Laser alignment of 1,3,4-oxadiazole at 50 GW/cm²

Treat 1,3,4-oxadiazole (SMILES c1nnco1) as a rigid rotor with polarizabilities 5.86, 6.88 and 3.73 Å³ along its principal axes of inertia a, b and c (B3LYP/def2-SVPD), in a linearly polarized, nonresonant laser. With no angular momentum about the polarization, a state is a function of the polarization's direction n = (x, y, z) in that frame. In GHz, with L = −i n×∇ on the unit sphere, rounded rotational constants, a coupling of 0.3163 per Å³·GW/cm² and an isotropic shift dropped,

H = 10.38 L_x² + 10.29 L_y² + 5.168 L_z² − 33.7x² − 49.8y².

Ignoring nuclear spin, bound the ground level E, the distance δ to the lowest level that is odd under n → −n, and the alignment ⟨y²⟩. All claims are about this model, not about experiment.

Bounds, including derived ones, are rounded outwards (lower ones down, upper ones up). Percentages come from the printed numbers.

Write X = x², Y = y² and Z = z², so that X + Y + Z = 1. Since ‖(iL_x − w·yz)ψ‖² ≥ 0, L_x² ≥ w(Z − Y) − w²YZ for any real w, and cyclically for the other axes. The choices w = (−1.443, 0.73, 1.02) give

10.38 L_x² ≥ −14.97834(Z − Y) − 21.61374462YZ,
10.29 L_y² ≥ 7.5117(X − Z) − 5.483541ZX,
5.168 L_z² ≥ 5.27136(Y − X) − 5.3767872XY,

so H ≥ U ≈ −31.46X − 29.55Y − 22.49Z − 21.614YZ − 5.484ZX − 5.377XY. A quadratic on a triangle is lowest at a corner, or at a stationary point of an edge or of the inside. The corners give −31.460, −29.550 and −22.490, and the stationary points −32.000 at (0, 0.663, 0.337) and −32.019 at (0.678, 0.322, 0). Hence E ≥ −32.02, where the potential alone gives −49.8.

The table shows what each square is worth, with the other w's optimized again. If the w's add to zero, U is the local energy of the exponential of a quadratic form, as in Barta's method. Slack is the distance to the best upper bound below, −30.576005, relative to the zero-point energy 19.2.

choice | bound | slack
all three free | −32.02 | 7.5%
sum zero: (−1.47, 0.605, 0.865) | −32.21 | 8.5%
without 10.38 L_x² | −38.74 | 43%
without 10.29 L_y² | −33.95 | 18%
without 5.168 L_z² | −34.04 | 18%

From above, a constant has energy −83.5/3, so E ≤ −27.83, too high by 14% of the zero-point energy. To converge, keep the spherical harmonics of one parity up to degree J (Ritz's upper bound), and among the rest replace the potential by −49.8. That lowers H and leaves only degree J + 2 coupled, while higher degrees lie above 5.168(J + 4)(J + 5) − 49.8.

J (even, odd) | E | odd level | δ | time
0, 1 | [−32.1, −27.8] | [−22.4, −21.0] | [5.4, 11.1] | 9 ms
2, 3 | [−30.580, −30.548] | [−22.0854, −22.0809] | [8.462, 8.500] | 9 ms
4, 5 | [−30.576051, −30.576005] | [−22.0850340, −22.0850304] | [8.49097, 8.49103] | 10 ms

This passes the three squares at J = 2. Without the laser δ would be 15.458, so it is now 0.55 of that. E is concave in the coefficient 49.8 of −y², with slope −⟨y²⟩. It is at least −30.3495 at 49.3 and −30.8039 at 50.3, and at most −30.576 midway. So (−30.3495 + 30.576)/0.5 ≤ ⟨y²⟩ ≤ (−30.576 + 30.8039)/0.5, and the b axis of 1,3,4-oxadiazole has 0.4530 ≤ ⟨y²⟩ ≤ 0.4558. The last Ritz state has means (0.311, 0.454, 0.234) for (X, Y, Z), uncertified.

Gaps and ratios use the printed bounds unless stated. Intermediate decimals and uncertified values are each rounded from full precision.